Anticommutators of three-fermion operators for the Hubbard model on a triangle with a tail

The number of electrons is free. H is the hopping below for each spin, plus U(n↑ − ½)(n↓ − ½) on each site. Enclose the lowest eigenvalue E₀ for
  (a) the hopping (−3c₁†c₂ − 3c₁†c₃ − 3c₂†c₃ − 2c₃†c₄ + h.c.), with U = 8
  (b) the hopping (−3c₁†c₂ − 2c₁†c₃ − 2c₂†c₃ − 4c₃†c₄ + h.c.), with U = 24
  (c) the hopping (−c₁†c₂ − c₁†c₃ − c₂†c₃ − 2c₃†c₄ + h.c.), with U = 8
  (d) the hopping (−2c₁†c₂ − 2c₁†c₃ − 2c₂†c₃ − 4c₃†c₄ + h.c.), with U = 32, 32, 8, 32 site by site

Bounds are rounded outwards (lower ones down, upper ones up). Percentages come from the rounded numbers as printed.

(a) For the annihilator χ of one site and spin, let ζ = 2n − 1 for the opposite spin there. Let η be (U/8)ζχ plus each neighbour's annihilator times a share of that bond's hopping. Then η†η + ηη† is the number r², the sum of the squared coefficients. With A = rχ + η and B = rχ − η, A†A + BB† = 2r(r + K), where K is the site's shares of the bonds plus half its interaction. So K ≥ −r. Take
  at c₁, η = ζc₁ − (3/2)c₂ − (3/2)c₃, r² = 1 + 9/4 + 9/4 = 11/2
  at c₂, η = ζc₂ − (3/2)c₁ − (3/2)c₃, r² = 1 + 9/4 + 9/4 = 11/2
  at c₃, η = ζc₃ − (3/2)c₁ − (3/2)c₂ − (3/2)c₄, r² = 1 + 9/4 + 9/4 + 9/4 = 31/4
  at c₄, η = ζc₄ − (1/2)c₃, r² = 1 + 1/4 = 5/4
Each bond's two shares add up to its hopping, so H is the sum of the K over sites and spins, and E₀ ≥ −2(√22/2 + √22/2 + √31/2 + √5/2) = −√5 − 2√22 − √31 ≥ −17.1847.

For an upper bound, use a product of dimers, between which hopping has mean 0. A dimer with hopping t and repulsions U and U′ has the ground-state energy −√(4t² + (U + U′)²/16), and a lone electron has −U/4. Take the dimers 1–2 and 3–4. Then E₀ ≤ −√(36 + 16) − √(16 + 16) = −4√2 − 2√13 ≤ −12.8679.

Hence −17.1847 ≤ E₀ ≤ −12.8679, a gap of 89% of the trial energy's depth below the level of separate atoms (at −8). Numerically (uncertified) E₀ ≈ −14.7528, so the lower bound has 56% of the slack.

(b) Take
  at c₁, η = 3ζc₁ − (3/2)c₂ − c₃, r² = 9 + 9/4 + 1 = 49/4
  at c₂, η = 3ζc₂ − (3/2)c₁ − c₃, r² = 9 + 9/4 + 1 = 49/4
  at c₃, η = 3ζc₃ − c₁ − c₂ − 2c₄, r² = 9 + 1 + 1 + 4 = 15
  at c₄, η = 3ζc₄ − 2c₃, r² = 9 + 4 = 13
So E₀ ≥ −2(7/2 + 7/2 + √15 + √13) = −14 − 2√13 − 2√15 ≥ −28.9571.

Take the dimers 1–2 and 3–4. Then E₀ ≤ −√(36 + 144) − √(64 + 144) = −6√5 − 4√13 ≤ −27.8386.

Hence −28.9571 ≤ E₀ ≤ −27.8386, a gap of 29% of the trial energy's depth below the level of separate atoms (at −24). Numerically E₀ ≈ −28.1738, so the lower bound has 70% of the slack.

(c) Take
  at c₁, η = ζc₁ − (1/2)c₂ − (1/2)c₃, r² = 1 + 1/4 + 1/4 = 3/2
  at c₂, η = ζc₂ − (1/2)c₁ − (1/2)c₃, r² = 1 + 1/4 + 1/4 = 3/2
  at c₃, η = ζc₃ − (1/2)c₁ − (1/2)c₂ − c₄, r² = 1 + 1/4 + 1/4 + 1 = 5/2
  at c₄, η = ζc₄ − c₃, r² = 1 + 1 = 2
So E₀ ≥ −2(√6/2 + √6/2 + √10/2 + √2) = −2√2 − 2√6 − √10 ≥ −10.8897.

Take the dimers 1–2 and 3–4. Then E₀ ≤ −√(4 + 16) − √(16 + 16) = −4√2 − 2√5 ≤ −10.1289.

Hence −10.8897 ≤ E₀ ≤ −10.1289, a gap of 36% of the trial energy's depth below the level of separate atoms (at −8). Numerically E₀ ≈ −10.3744, so the lower bound has 68% of the slack.

(d) Take
  at c₁, η = 4ζc₁ − c₂ − (3/2)c₃, r² = 16 + 1 + 9/4 = 77/4
  at c₂, η = 4ζc₂ − c₁ − (3/2)c₃, r² = 16 + 1 + 9/4 = 77/4
  at c₃, η = ζc₃ − (1/2)c₁ − (1/2)c₂ − c₄, r² = 1 + 1/4 + 1/4 + 1 = 5/2
  at c₄, η = 4ζc₄ − 3c₃, r² = 16 + 9 = 25
So E₀ ≥ −2(√77/2 + √77/2 + √10/2 + 5) = −10 − √10 − 2√77 ≥ −30.7123.

Take the dimers 1–2 and 3–4. Then E₀ ≤ −√(16 + 256) − √(64 + 100) = −4√17 − 2√41 ≤ −29.2986.

Hence −30.7123 ≤ E₀ ≤ −29.2986, a gap of 43% of the trial energy's depth below the level of separate atoms (at −26). Numerically E₀ ≈ −29.6661, so the lower bound has 74% of the slack.